Extended Bose–Hubbard model on the lattice of corner-sharing octahedra at filling 1/2

Each site of the infinite lattice of corner-sharing octahedra (the anion sites of a cubic perovskite) holds any number of bosons, n = b†b. A site has 8 neighbours.
H = −Σ_⟨ij⟩ K_ij + ½ Σ_⟨ij⟩ n_i n_j + Σ u_i, with K_ij = b_i†b_j + h.c. and u = 6n(n − 1).
Bound e, the lowest energy per site at mean density ⟨n⟩ = 1/2.

Bounds and percentage ranges are rounded outwards (lower ends down, upper ends up). Gaps and other percentages come from the printed numbers.

Anderson's bound writes H as a sum of overlapping cluster Hamiltonians h, each at least its lowest level. A chemical potential handles the density: replacing u by v = u + 0.5n shifts e by 0.25. Each h conserves N = Σ n, so small N can be diagonalized (levels at or near the minimum are rounded down, to certified floors). For the tail of large N, h is bounded by a sum of one-site floors, since ±K_ij ≤ n_i + n_j, and n_i n_j ≥ 0.
A bond has h = −K₁₂ + ½n₁n₂ + (1/8)(v₁ + v₂). On |1, 1⟩, |2, 0⟩ (symmetrized) it is [5/8, −2; −2, 13/8]. For N = 0…3 the lowest levels are 0, −0.9376, −0.9366, 0.042. For whole n the floor is 0.75n² − 1.6875n ≥ 0.6n − 1.575 on each end, so h ≥ 0.6N − 3.15, which is at least −0.75 from N = 4 on. So e ≥ −0.25 + 4 × (−0.9376) ≥ −4.001.

For the star of bonds around a site, let h be 0.55u + 1.29n at the centre, plus the mean of 0.45u + 1.25n − 4K + 2n n_centre over its 8 neighbours. For N = 0…8 the lowest levels are 0, −0.8, −1.212, −1.444, −1.5486, −1.5488, −1.455, −1.27, −0.994, and none is below −0.625 from there to N = 18. For whole n the floor is 3.3n² − 6.01n ≥ n − 3.71 on the centre and 0.3375n² − 0.68125n ≥ n − 2.0125 on each of 8 tips, so h ≥ N − 19.81, which is at least −0.81 from N = 19 on. The stars add up to H with u replaced by u + 2.54n, so e ≥ −1.27 − 1.5488 ≥ −2.819.

Trial states bound e from above. The best Gutzwiller product of one-site states that was found has probabilities P(0), P(1), … ≈ 0.547, 0.407, 0.044, 0.002, <0.001, … with |⟨b⟩| = 0.68. From its unrounded amplitudes, on-site energy 0.584, neighbours' interaction 0.5 and hopping −3.655 give e ≤ −2.571. Products of clusters of 2 sites, holding 1/8 of the bonds, give −2.578. Those of 3 sites, holding 1/4 of the bonds, give −2.587. Those of 4 sites, holding 5/16 of the bonds, give −2.592.

In the table, a cluster's bonds first have equal weights within a class, each with its share of its ends. Then each u, n, K_ij and n_i n_j gets its own weight. The chemical potential is optimized for every entry. Sectors up to the listed N are certified one by one, on symmetric states, which hold the lowest level by Perron–Frobenius. A star's rim is the bonds among its tips. Gaps from the reweighted bounds to −2.592 are relative to T = 3.65, the size of the hopping energy in the cluster product.
clusters | sites | N ≤ | states in the largest sector | e ≥ (equal) | e ≥ (reweighted) | gap | seconds
bonds | 2 | 24 | 13 | −4.001 | −4.001 | 39% | 0.07
triangles | 3 | 7 | 8 | −3.243 | −3.243 | 18% | 0.04
two triangles on one bond | 4 | 8 | 55 | −3.207 | −3.195 | 17% | 0.2
stars | 9 | 21 | 2624 | −2.823 | −2.819 | 6.2% | 1
stars with their rims | 9 | 21 | 63926 | −2.878 | −2.819 | 6.2% | 45

Once averaged over the lattice's symmetries, a state has the same ⟨n⟩, ⟨u⟩ and ⟨K⟩ throughout each class, and reweighting exploits that. The optimum of the equally weighted stars with their rims has these uncertified averages:
part | averages | its best share of the class's u or K
α: 1 site of degree 8 | ⟨n⟩ = 0.49, ⟨u⟩ = 0.499 | 0.55
β: 8 sites of degree 3 | ⟨n⟩ = 0.50, ⟨u⟩ = 0.456 | 0.45
8 bonds α–β | ⟨K⟩ = 0.91 | 1.00
8 bonds β–β | ⟨K⟩ = 0.96 | <0.01
After reweighting, ⟨u⟩ = 0.500 on sites and ⟨K⟩ = 0.93 to 0.94 on bonds. Leaving the weights of n, of u or of the bonds unoptimized gives −2.825, −2.845 or −2.877. With all weights free, also making equivalent sites agree on every P(n) up to n = 4 adds nothing visible. At the reweighted optimum (−2.819) the 9-site cluster has N = 4 and 5 with weights 0.50 and 0.50, and P(n) ≈ 0.541, 0.419, 0.039, 0.001, <0.001, … on a site of degree 8, against 0.546, 0.409, 0.044, 0.001, <0.001, … in the cluster product. Thus −2.819 ≤ e ≤ −2.592, and the Gutzwiller bound is too high by 0.57% to 6.8% of T.

With the hopping scaled by s, using reweighted stars:
s | e ≥ | Gutzwiller e ≤ | its largest |⟨b⟩|
1/4 | −0.223 | −0.086 | 0.58
1/2 | −1.021 | −0.831 | 0.63
3/4 | −1.899 | −1.674 | 0.66
5/4 | −3.763 | −3.496 | 0.68
3/2 | −4.721 | −4.441 | 0.69
2 | −6.663 | −6.362 | 0.70
As e is concave in s, the true hopping energy at s = 1 is at least (−6.663 + 2.592)/1 = −4.071 and at most (−2.592 + 0.223)/0.75 < −3.158.